Which solvable potential comes closest to a sum of inverse powers?

In the continuum in three dimensions, H = −∇² + V(r) (ħ = 1, mass ½), with V(r) = −1/√r − 0.5/r. With n radial nodes, bound the levels (n = 0, ℓ = 0), (n = 0, ℓ = 1), (n = 0, ℓ = 2) and (n = 1, ℓ = 1) by pointwise comparison with solvable potentials. Errors, in brackets, are relative to the binding energy.

Bounds are rounded outwards (lower ones down, upper ones up); bounds on U − W may have an extra margin. Errors and the gap come from the printed numbers.

Let U be V plus the centrifugal term. If U − W ≥ c everywhere, min–max puts each level above c plus W's level, and U − W ≤ c puts it below. Each c is proved in interval arithmetic, for rounded parameters. Only some of the forms tried are listed. On each side the last is the best, leaving aside any that barely improves on a simpler one. Errors are measured from the middle of the node count's interval.

For n = 0, ℓ = 0, U = −1/√r − 0.5/r, and a validated node count gives −0.6720 < E < −0.6719.
- The Coulomb form, W = s(s − 1)/r² − b/r, has the level −b²/(2n + 2s)². With s = 1 and b = 1.16: W = −1.16/r and U − W ≥ −0.3788, tightest at r ≈ 1.7. Adding −(1.16/2)² ≈ −0.3364 gives E ≥ −0.716 (6.6%).
- From below, the search found no gain from moving s away from 1 in the Coulomb form.
- Kratzer, with s = 1.55 and b = 2.29: W = 0.8525/r² − 2.29/r and U − W ≤ 0.0001, tightest at r ≈ 1.4 and ∞. Adding −(2.29/3.1)² ≈ −0.5457 gives E ≤ −0.545 (19%).
- The trigonometric Rosen–Morse form, W = s(s − 1)α²/sin²(αr) − bα cot(αr), has the level −b²/(2n + 2s)² + α²(n + s)² inside a wall at π/α. With α = 0.25, s = 1.08 and b = 1.16: W = 0.0054/sin²(0.25r) − 0.29 cot(0.25r) and U − W ≤ −0.444, tightest at r ≈ 3.2. Adding 0.27² − (1.16/2.16)² ≈ −0.2155 gives E ≤ −0.659 (1.9%).
The gap is 8.5%. This is how far the two best curves lie from U:
r | 0.53 | 1.2 | 2.3 | 4 | 6.1
probability inside r | 2% | 15% | 49% | 85% | 98%
Coulomb, below | 0.2505 | 0.0159 | 0.0064 | 0.0438 | 0.0821
trigonometric Rosen–Morse, above | 0.0065 | 0.0099 | 0.0035 | 0.0024 | 0.0350

For n = 0, ℓ = 1, U = −1/√r − 0.5/r + 2/r², and a validated node count gives −0.37440 < E < −0.37439.
- Coulomb, with s = 2 and b = 1.61: W = 2/r² − 1.61/r and U − W ≥ −0.2253, tightest at r ≈ 4.9. Adding −(1.61/4)² ≈ −0.1620 gives E ≥ −0.388 (3.6%).
- The Pöschl–Teller form, W = α²s(s − 1)/sinh²(αr) − α²b(b + 1) sech²(αr), has the level −α²(b − s − 2n)² if b > s + 2n. With α = 0.19, s = 1.49 and b = 2.72: W = 0.02635661/sinh²(0.19r) − 0.36527424 sech²(0.19r) and U − W ≥ −0.32784, tightest at r ≈ 2.7 and 7.1. Adding −(0.19·1.23)² ≈ −0.05462 gives E ≥ −0.3825 (2.2%).
- Pöschl–Teller, with α = 0.093, s = 2 and b = 8.21: W = 0.017298/sinh²(0.093r) − 0.6539863509 sech²(0.093r) and U − W ≤ 0.0002, tightest at r ≈ 6.1 and ∞. Adding −(0.093·6.21)² ≈ −0.3335 gives E ≤ −0.333 (11%).
- Kratzer, with s = 3.19 and b = 3.73: W = 6.9861/r² − 3.73/r and U − W ≤ 0.0003, tightest at r ≈ 4.6. Adding −(3.73/6.38)² ≈ −0.3418 gives E ≤ −0.341 (8.9%).
- Trigonometric Rosen–Morse, with α = 0.09, s = 2.19 and b = 1.73: W = 0.02110941/sin²(0.09r) − 0.1557 cot(0.09r) and U − W ≤ −0.25579, tightest at r ≈ 2.9 and 7.6. Adding 0.1971² − (1.73/4.38)² ≈ −0.11716 gives E ≤ −0.3729 (0.40%).

For n = 0, ℓ = 2, U = −1/√r − 0.5/r + 6/r², and a validated node count gives −0.271433 < E < −0.271432.
- Coulomb, with s = 3 and b = 2: W = 6/r² − 2/r and U − W ≥ −0.16667, tightest at r ≈ 9.0. Adding −(2/6)² ≈ −0.11111 gives E ≥ −0.2778 (2.3%).
- Pöschl–Teller, with α = 0.1, s = 2.25 and b = 4.32: W = 0.028125/sinh²(0.1r) − 0.229824 sech²(0.1r) and U − W ≥ −0.23096, tightest at r ≈ 5.7 and 12. Adding −(0.1·2.07)² ≈ −0.04285 gives E ≥ −0.2739 (0.91%).
- Pöschl–Teller, with α = 0.054, s = 3 and b = 12.3: W = 0.017496/sinh²(0.054r) − 0.47702844 sech²(0.054r) and U − W ≤ 0.0007, tightest at r ≈ 10. Adding −(0.054·9.3)² ≈ −0.2522 gives E ≤ −0.251 (7.5%).
- Kratzer, with s = 4.83 and b = 4.89: W = 18.4989/r² − 4.89/r and U − W ≤ 0.0005, tightest at r ≈ 8.5. Adding −(4.89/9.66)² ≈ −0.2562 gives E ≤ −0.255 (6.1%).
- Trigonometric Rosen–Morse, with α = 0.05, s = 3.3 and b = 2.19: W = 0.018975/sin²(0.05r) − 0.1095 cot(0.05r) and U − W ≤ −0.18807, tightest at r ≈ 13. Adding 0.165² − (2.19/6.6)² ≈ −0.082878 gives E ≤ −0.27094 (0.18%).

For n = 1, ℓ = 1, U = −1/√r − 0.5/r + 2/r², and a validated node count gives −0.25842 < E < −0.25841.
- Coulomb, with s = 2 and b = 2: W = 2/r² − 2/r and U − W ≥ −0.1667, tightest at r ≈ 9.0. Adding −(2/6)² ≈ −0.1111 gives E ≥ −0.278 (7.6%).
- Pöschl–Teller, with α = 0.12, s = 1.34 and b = 4.6: W = 0.00656064/sinh²(0.12r) − 0.370944 sech²(0.12r) and U − W ≥ −0.2457, tightest at r ≈ 2.7 and 14. Adding −(0.12·1.26)² ≈ −0.0229 gives E ≥ −0.269 (4.1%).
- Kratzer, with s = 4.23 and b = 4.79: W = 13.6629/r² − 4.79/r and U − W ≤ 0.0006, tightest at r ≈ 8.2 and ∞. Adding −(4.79/10.46)² ≈ −0.2097 gives E ≤ −0.209 (19%).
- Pöschl–Teller, with α = 0.039, s = 2 and b = 15.8: W = 0.003042/sinh²(0.039r) − 0.40373424 sech²(0.039r) and U − W ≤ 0.0019, tightest at r ≈ 14 and ∞. Adding −(0.039·11.8)² ≈ −0.2118 gives E ≤ −0.209 (19%).
- Trigonometric Rosen–Morse, with α = 0.058, s = 2.29 and b = 1.97: W = 0.0099375924/sin²(0.058r) − 0.11426 cot(0.058r) and U − W ≤ −0.20323, tightest at r ≈ 3.2 and 15. Adding 0.19082² − (1.97/6.58)² ≈ −0.05322 gives E ≤ −0.2564 (0.78%).

By these comparisons, the step from (n = 0, ℓ = 2) up to (n = 1, ℓ = 1) is between 0.001 and 0.018, which proves their order.